Delsarte–Yudin bounds for 44 particles on the sphere S³ with the softened repulsion 1/(r² + 0.8)

N = 44 classical particles lie on the unit sphere in ℝ⁴, and r is the chord between two. The energy E sums 1/(r² + 0.8) over all 946 pairs, and E₀ is its minimum.

Bounds are rounded outwards (lower ones down, upper ones up). Gaps come from the printed bounds, and shares of the gap are rounded so that they add up.

With t = x·y = 1 − r²/2, a pair has f(t) = 1/(2.8 − 2t). The zonal polynomials of S³ are P₁ = t, P₂ = (4t² − 1)/3, P₃ = 2t³ − t, P₄ = (16t⁴ − 12t² + 1)/5, P₅ = (16t⁵ − 16t³ + 3t)/3, P₆ = (64t⁶ − 80t⁴ + 24t² − 1)/7, P₇ = 16t⁷ − 24t⁵ + 10t³ − t, … By the addition theorem, each structure factor S_k = 1 + (1/22) Σ_pairs P_k(t) is a sum of squares. For h = Σ c_k P_k,
E = 968 c₀ − 22 h(1) + Σ_pairs (f − h) + 22 Σ_(k≥1) c_k S_k,
so E₀ ≥ 968 c₀ − 22 h(1) if h ≤ f and c₁, c₂, … ≥ 0.

Where should h touch f? The uniform moments are ⟨t^j⟩ = 0, 1/4, 0, 1/8, 0, 5/64, 0, 7/128, … If S₁ to S_m vanished, a particle's 43 partners would have Σ t^j = 44⟨t^j⟩ − 1 = −1, 10, −1, 9/2, −1, 39/16, −1, 45/32, … up to j = m. Rule m, the Gauss or Radau quadrature for these sums, puts w partners at each root t of a polynomial. As f's derivatives are nonnegative, its Hermite interpolant there is an h ≤ f. Each has c_k ≥ 0, and proves E₀ ≥ 22 Σ w f. The last column is the rule's own 1 + Σ w P_(m+1)(t), which no real configuration can make negative. All entries are calculated from the unrounded t and w.
m | polynomial | t (w) | f(t) | lower bound | S_(m+1)
1 | 43t + 1 | −0.023 (43) | 0.3513 | 332.3 | −13
2 | (t + 1)(14t − 3) | −1 (8.41), 3/14 (34.59) | 0.2083, 0.4217 | 359.4 | −14
3 | 13t² + t − 3 | −0.520 (20.82), 0.443 (22.18) | 0.2604, 0.5227 | 374.31 | −6.8
4 | (t + 1)(18t² − 4t − 3) | −1 (2.89), −0.312 (23.08), 0.534 (17.03) | 0.2083, 0.2921, 0.5775 | 377.87 | −6.5
5 | 30t³ + 6t² − 13t − 1 | −0.731 (9.78), −0.075 (20.52), 0.606 (12.7) | 0.2347, 0.3389, 0.6297 | 379.388 | −2.9
6 | (t + 1)(96t³ − 6t² − 36t + 1) | −1 (1.18), −0.596 (12.32), 0.028 (18.38), 0.631 (11.12) | 0.2083, 0.2505, 0.3644, 0.6500 | 379.6679 | −1.1
7 | 56t⁴ + 40t³ − 27t² − 15t + 1 | −0.893 (2.94), −0.518 (12.09), 0.061 (17.22), 0.636 (10.75) | 0.2180, 0.2607, 0.3733, 0.6546 | 379.7025 | 3.8
At m = 8, the rule has a root outside (−1, 1). Rule 7 has S₉ = 4.5, S₁₀ = −2.3, S₁₁ = −0.38, S₁₂ = 1.6, S₁₃ = 0.61.

For an explicit h of degree 7, round the nodes to −0.9, −0.9, −0.5, −0.5, 0.05, 0.05, 0.65, 0.65 (doubled where h is tangent). Calculated unrounded and shown to 7 decimals, f's divided differences are
order 0: 0.2173913, 0.2173913, 0.2631579, 0.2631579, 0.3703704, 0.3703704, 0.6666667, 0.6666667
order 1: 0.094518, 0.1144165, 0.1385042, 0.1949318, 0.2743484, 0.4938272, 0.8888889
order 2: 0.0497463, 0.0602192, 0.1025957, 0.1443939, 0.3657979, 0.6584362
order 3: 0.0261823, 0.0446068, 0.0759968, 0.1925252, 0.4877305
order 4: 0.0193943, 0.0330421, 0.1013291, 0.2567003
order 5: 0.0143661, 0.0440561, 0.1351054
order 6: 0.0191548, 0.0587415
order 7: 0.0255398
h = 0.2173913 + 0.094518(t + 0.9) + 0.0497463(t + 0.9)² + 0.0261823(t + 0.9)²(t + 0.5) + 0.0193943(t + 0.9)²(t + 0.5)² + 0.0143661(t + 0.9)²(t + 0.5)²(t − 0.05) + 0.0191548(t + 0.9)²(t + 0.5)²(t − 0.05)² + 0.0255398(t + 0.9)²(t + 0.5)²(t − 0.05)²(t − 0.65)
= 0.357139 + 0.2552431t + 0.181257t² + 0.1242039t³ + 0.0905513t⁴ + 0.0872183t⁵ + 0.0715114t⁶ + 0.0255398t⁷
= 0.4193589 + 0.3501876 P₁ + 0.2170467 P₂ + 0.1168848 P₃ + 0.0562314 P₄ + 0.0235365 P₅ + 0.0078216 P₆ + 0.0015962 P₇.
Here f − h = (t + 0.9)²(t + 0.5)²(t − 0.05)²(t − 0.65)² f⁽⁸⁾(ξ)/40320 ≥ 0, h(1) = 1.192664 and E₀ ≥ 379.700.

Rule 7 violates S₁₀ ≥ 0. Linear programs go further, with h ≤ f proved in interval arithmetic.
degree | k > 7 held at S_k ≈ 0 | nearest shells t (w) with w ≥ 0.01, uncertified | lower bound | next S_k ≤ −0.002 (k ≤ 24) | seconds
10 | 10 | −0.474 (10.78), 0.068 (16.8), 0.637 (10.7) | 379.7054 | S₁₁ = −2.6 | 0.06
11 | 10, 11 | −0.269 (6.55), 0.094 (14.85), 0.638 (10.57) | 379.7100 | S₁₂ = −1.1 | 0.07
12 | 10, 11, 12 | −0.174 (7.17), 0.114 (13.02), 0.639 (10.51) | 379.7117 | S₁₅ = −0.052 | 0.07
15 | 10, 11, 12, 15 | −0.174 (7.17), 0.114 (13.01), 0.639 (10.51) | 379.7117 | S₁₉ = −0.65 | 0.08
24 | 10, 11, 12, 19, 24 | −0.161 (7.21), 0.117 (12.73), 0.639 (10.5) | 379.7118 | – | 0.1

The best of 1000 numerical descents has, numerically, 7 kinds of site, with t from −1 to 0.708. Its verified energy gives 379.7118 ≤ E₀ ≤ 379.7508. Random positions average 397.51, so the correlation energy (the amount that the upper bound saves) is 17.76. Relative to the correlation energy, the gap is 267% at degree 1, 115% at 2, 31% at 3, 11% at 4, 2.0% at 5, 0.47% at 6, 0.27% at 7, 0.26% at 10, 0.23% at 11, 0.22% at 12, 0.22% at 15 and 0.22% at 24.

Of the remaining gap of 0.0390, Σ (f − h) supplies 29.9% (all shares are uncertified, and from unrounded values). Here the trial's pairs are assigned to the relaxed optimum's nearest shell in t:
r | partners, relaxed | partners, trial | share of gap
0.850 | 10.5 | 11 | 26.6%
1.329 | 12.7 | 12.91 | 2.8%
1.524 | 7.21 | 7.09 | 0.1%
1.726 | 1.02 | 1.36 | under 0.1%
1.786 | 9.31 | 9.64 | 0.4%
1.927 | 1.42 | 0 | 0%
1.992 | 0.68 | 0 | 0%
2.000 | 0.12 | 1 | under 0.1%
The S_k supply 70.1%, with 3.9% from those that the next table leaves out. Forbidding P_k at degree 24 adds the last column to the relative gap. A 0 means zero within the solvers' tolerance.
k | c_k | relaxed S_k | trial S_k | share of gap | loss
1 | 0.350 | 0 | 0 | 0% | 816%
2 | 0.217 | 0 | 4.1×10⁻⁵ | 0.5% | 225%
4 | 0.0559 | 0 | 0.0030 | 9.5% | 26%
5 | 0.0234 | 0 | 0 | 0% | 9.0%
6 | 0.00787 | 0 | 0.091 | 40.6% | 1.4%
7 | 0.00167 | 0 | 0 | 0% | 0.13%
8 | 0 | 4.6 | 5.3 | 0% | 0
9 | 0 | 2.0 | 0 | 0% | 0
10 | 0.000212 | 0 | 1.3 | 15.6% | 0.032%

No slack term can exceed the gap, so a ground state has every r ≥ 0.24 (by interval bounds on the last f − h; the trial's least is 0.764) and S₁ ≤ 0.0390/(22c₁) ≤ 0.0051, or |Σx| ≤ 0.48.